A one-dimensional complex A₂B with contact forces

The real line holds two bosons A of mass 5 and charge −1 and one particle B of mass 2 and charge 3. H = Σpᵢ²/2mᵢ + Σgᵢⱼδ(xᵢ − xⱼ) over three pairs (ħ = 1), with the charges' products g(AA) = 1 and g(AB) = −3. Is A₂B stable, and where is the bottom E of its spectrum?

Decimal bounds, including those on the margin of stability, are rounded outwards (lower ones down, upper ones up). Percentages come from the printed bounds.

A pair of reduced mass μ has the cusp exp(−κ|x|), with κ = −μg: κ(AA) = −1 × 5/2 = −5/2 and κ(AB) = 3 × 10/7 = 30/7. So AB is bound at −½ × 30/7 × 3 = −45/7.

Hall–Post: the internal kinetic energy is the sum of the pairs' relative ones with weights (mᵢ + mⱼ)/12, and each weight divides that pair's energy. Dropping the AA repulsion leaves E ≥ −2 × (45/7)/(7/12) = −1080/49 ≥ −22.0409.

Barta: E is at least the least Hψ/ψ of any positive ψ. The product ψ of the three cusps cancels every δ, and decays in each gap at the rate a = Σκ of the pairs spanning it. With vᵢ = −∂ᵢ ln ψ/mᵢ, the two orderings up to reflection have
ordering | a | v | Hψ/ψ = −Σ½mv² | probability
AAB | 25/14, 60/7 | −5/14, −19/14, 30/7 | −125/392 − 1805/392 − 900/49 = −4565/196 | 5/17
ABA | 25/14, 25/14 | −5/14, 0, 5/14 | −125/392 − 125/392 = −125/196 | 12/17
The least value, in AAB, proves E ≥ −4565/196 ≥ −23.2909. The probabilities go as 1/Πa, halved for ABA with no separate mirror image, and averaging gives E ≤ −3475/476 ≤ −7.3004.

The v need not be a gradient. Squaring ∂ᵢ + mᵢvᵢ proves E ≥ −max Σ½mv² whenever the separation speeds of two neighbours, before and after their exchange, add up to at least −2g: −2 for AA and 6 for AB. The optimum rounds to this, with v reversed and negated in mirror images.
ordering | v | Σ½mv²
AAB | −0.14, −1.14, 3.21 | 13.6021
ABA | −1.65, 0, 1.65 | 13.6125
In AAB, for instance, AA has 2 × (−1) = −2 and AB has 4.35 + 1.65 = 6 with ABA. Hence E ≥ −13.6125.

For an upper bound, let the rate in a gap depend freely on the two groups that it separates: a = 4.5 for A–AB and 7.5 for B–A₂.
ordering | probability | v | Σ½mv² | contacts Σga
AAB | 0.5455 | −0.9, −0.6, 3.75 | 16.99 | 4.5 − 22.5 = −18
ABA | 0.4545 | −0.9, 0, 0.9 | 4.050 | −13.5 − 13.5 = −27
The unrounded entries give E ≤ −10.9840, and sums of 3, 8 and 24 such functions, with identical particles told apart and then symmetrized, give −11.4802, −11.6062 and −11.6266 (0.85 s).

Against E ≤ −11.6266, relative gaps are 90% for Hall–Post, 100% for Barta and 17% for the unrounded v, whose bound is −13.6051 (8 ms). Dropping the AA repulsion lowers that to −15.128. Uncertified, the optimum's multipliers (and the trial state) give probability 0.720 (0.594) to AAB and 0.280 (0.406) to ABA, while ⟨δ⟩ is 0.51 (2.07) for AA and 4.62 (4.22) for AB.

Thresholds are −45/7 for A + AB and 0 for B + A₂. So A₂B is stable, by at least 5.1980 and at most 7.1766, against A + AB.